Building the Kantorovich potential of four electrons on 13 sites of a square lattice

A finite lattice model has four electrons, at most one per site. The sites are A (1,0), B (2,0), C (3,0), D (1,1), E (2,1), F (3,1), G (0,2), H (1,2), J (2,2), K (3,2), L (1,3), M (2,3), P (3,3):

    A B C
    D E F
  G H J K
    L M P

The Coulomb pair energy 60/r is rounded to w = 60, 42, 30, 27, 21, 20, 19, 17 at squared distances r² = 1, 2, 4, 5, 8, 9, 10, 13. The mean occupations are ρ = A 0.1, B 0.15, C 0.25, D 0.15, E 0.2, F 0.35, G 0.1, H 0.2, J 0.35, K 0.55, L 0.3, M 0.5, P 0.8. A plan is a mixture of configurations (lists of occupied sites) with these means, and V is the least mean repulsion of any plan. No quantum state with these occupations has less.

The pair energies are
   B  C  D  E  F  G  H  J  K  L  M  P
A 60 30 60 42 27 27 30 27 21 20 19 17
B    60 42 60 42 21 27 30 27 19 20 19
C       27 42 60 17 21 27 30 17 19 20
D          60 30 42 60 42 27 30 27 21
E             60 27 42 60 42 27 30 27
F                19 27 42 60 21 27 30
G                   60 30 20 42 27 19
H                      60 30 60 42 27
J                         60 42 60 42
K                            27 42 60
L                               60 30
M                                  60

Given any potential u on the sites, call a configuration's repulsion minus its sum of u its net energy. If c is the lowest of the 715 net energies, averaging gives V ≥ c + Σ u_i ρ_i. Start from the Hartree potential Σ_{j≠i} w_ij ρ_j, rounded: u = A 102, B 118, C 108, D 127, E 154, F 139, G 103, H 143, J 171, K 153, L 126, M 150, P 123. The lowest is BHKM, with c = 188 − 118 − 143 − 153 − 150 = −376, so V ≥ −376 + 547.5 = 171.5.

If every lowest configuration has at most k electrons in a set S, but ρ(S) > k, raising u on S by δ gains δ(ρ(S) − k), until a fuller configuration ties. Each step scans many sets for an S with a large gain. It lists the configurations that are lowest, then one that ties with them soonest and its present net energy.
1. S = FP has ρ = 1.15 but gets none from BHKM. BFHM has 1 there, at 185 − 118 − 139 − 143 − 150 = −365, so δ = 11. Now u = (102, 118, 108, 127, 154, 150, 103, 143, 171, 153, 126, 150, 134), c = −376, V ≥ 184.15.
2. S = KP has ρ = 1.35 but gets at most 1 from BFHM, BHKM, FGJP. BHKP has 2 there, at 190 − 118 − 143 − 153 − 134 = −358, so δ = 18. Now u = (102, 118, 108, 127, 154, 150, 103, 143, 171, 171, 126, 150, 152), c = −394, V ≥ 190.45.
3. S = JKMP has ρ = 2.2 but gets 2 from BHKM, BHKP, FGJP. BJKP has 3 there, at 238 − 118 − 171 − 171 − 152 = −374, so δ = 20. Now u = (102, 118, 108, 127, 154, 150, 103, 143, 191, 191, 126, 170, 172), c = −434, V ≥ 194.45.
4. S = CMP has ρ = 1.55 but gets 1 from BHKM, BHKP, BJKP, FGJP. CHKM has 2 there, at 184 − 108 − 143 − 191 − 170 = −428, so δ = 6. Now u = (102, 118, 114, 127, 154, 150, 103, 143, 191, 191, 126, 176, 178), c = −440, V ≥ 197.75.
5. S = ALMP has ρ = 1.7 but gets 1 from BHKM, BHKP, BJKP, CHKM, FGJP. EKMP has 2 there, at 261 − 154 − 191 − 176 − 178 = −438, so δ = 2. Now u = (104, 118, 114, 127, 154, 150, 103, 143, 191, 191, 128, 178, 180), c = −442, V ≥ 199.15.
6. S = ABCDGLMP has ρ = 2.35 but gets 2 from BHKM, BHKP, BJKP, CHKM, EKMP, FGJP, FJLP. DFMP has 3 there, at 195 − 127 − 150 − 178 − 180 = −440, so δ = 2. Now u = (106, 120, 116, 129, 154, 150, 105, 143, 191, 191, 130, 180, 182), c = −446, V ≥ 199.85.
7. S = ABCDEGL has ρ = 1.25 but gets 1 from BHKM, BHKP, BJKP, CHKM, DFMP, EKMP, FGJP, FJLP. CDKM has 2 there, at 172 − 116 − 129 − 191 − 180 = −444, so δ = 2. Now u = (108, 122, 118, 131, 156, 150, 107, 143, 191, 191, 132, 180, 182), c = −448, V ≥ 200.35.
8. S = ACP has ρ = 1.15 but gets at most 1 from BHKM, BHKP, BJKP, CDKM, CHKM, DFMP, EKLP, EKMP, FGJP, FJLP. AFJP has 2 there, at 185 − 108 − 150 − 191 − 182 = −446, so δ = 2. Now u = (110, 122, 120, 131, 156, 150, 107, 143, 191, 191, 132, 180, 184), c = −450, V ≥ 200.65.
9. S = ABCGLMP has ρ = 2.2 but gets 2 from AFJP, BHKP, BJKP, CDKM, CHKM, CHKP, DFMP, EKLP, EKMP, FGJP, FJLP. BKMP has 3 there, at 228 − 122 − 191 − 180 − 184 = −449, so δ = 1. Now u = (111, 123, 121, 131, 156, 150, 108, 143, 191, 191, 133, 181, 185), c = −452, V ≥ 200.85.
10. S = ABDEGHJLM has ρ = 2.05 but gets at most 2 from AFJP, BHKP, BJKP, BKMP, CDKM, CHKM, CHKP, CJLP, DFMP, EKLP, EKMP, FGJP, FJLP. BHKM has 3 there, at 188 − 123 − 143 − 191 − 181 = −450, so δ = 2. Now u = (113, 125, 121, 133, 158, 150, 110, 145, 193, 191, 135, 183, 185), c = −456, V ≥ 200.95.
11. S = ADGHJKLMP has ρ = 3.05 but gets 3 from AFJP, BHKM, BHKP, BJKP, BJLP, BKMP, CDKM, CHKM, CJLP, DFMP, EKLP, EKMP, FGJP, FJLP. AJKP has 4 there, at 227 − 113 − 193 − 191 − 185 = −455, so δ = 1. Now u = (114, 125, 121, 134, 158, 150, 111, 146, 194, 192, 136, 184, 186), c = −459, V ≥ 201.

The lowest configurations can now be mixed into ρ, and such a plan attains the bound:
probability | configuration | repulsion | sum of u
0.15 | CHKM | 21 + 30 + 19 + 30 + 42 + 42 = 184 | 643
0.15 | EKLP | 42 + 27 + 27 + 27 + 60 + 30 = 213 | 672
0.1 | AFJP | 27 + 27 + 17 + 42 + 30 + 42 = 185 | 644
0.1 | BKMP | 27 + 20 + 19 + 42 + 60 + 60 = 228 | 687
0.1 | CJLP | 27 + 17 + 20 + 42 + 42 + 30 = 178 | 637
0.1 | DFMP | 30 + 27 + 21 + 27 + 30 + 60 = 195 | 654
0.1 | FGJP | 19 + 42 + 30 + 30 + 19 + 42 = 182 | 641
0.05 | BHKM | 27 + 27 + 20 + 30 + 42 + 42 = 188 | 647
0.05 | DKMP | 27 + 27 + 21 + 42 + 60 + 60 = 237 | 696
0.05 | EKMP | 42 + 30 + 27 + 42 + 60 + 60 = 261 | 720
0.05 | FJLP | 42 + 21 + 30 + 42 + 42 + 30 = 207 | 666
Hence V = 0.15·184 + 0.15·213 + 0.1·185 + 0.1·228 + 0.1·178 + 0.1·195 + 0.1·182 + 0.05·188 + 0.05·237 + 0.05·261 + 0.05·207 = 201, which is 72.77 below the mean field, Σ_{i<j} w_ij ρ_i ρ_j = 273.77. Relative to that 72.77, the gap was 41% initially, 9.0% after step 3, 1.6% after step 6, 0.21% after step 9 and 0.069% after step 10.

An error in the potential leaves the bound valid, at this price:
change | a lowest configuration | change in c | change in Σ u_i ρ_i | loss
u_P + 5 | AFJP | −5 | 4 | 1
u_P − 5 | BHKM | 0 | −4 | 4
u_F + 5 | AFJP | −5 | 1.75 | 3.25
u_F − 5 | AJKP | 0 | −1.75 | 1.75
u_C + 5 | CDKM | −5 | 1.25 | 3.75
u_C − 5 | AFJP | 0 | −1.25 | 1.25
u_B + 5 | BHKM | −5 | 0.75 | 4.25
u_B − 5 | AFJP | 0 | −0.75 | 0.75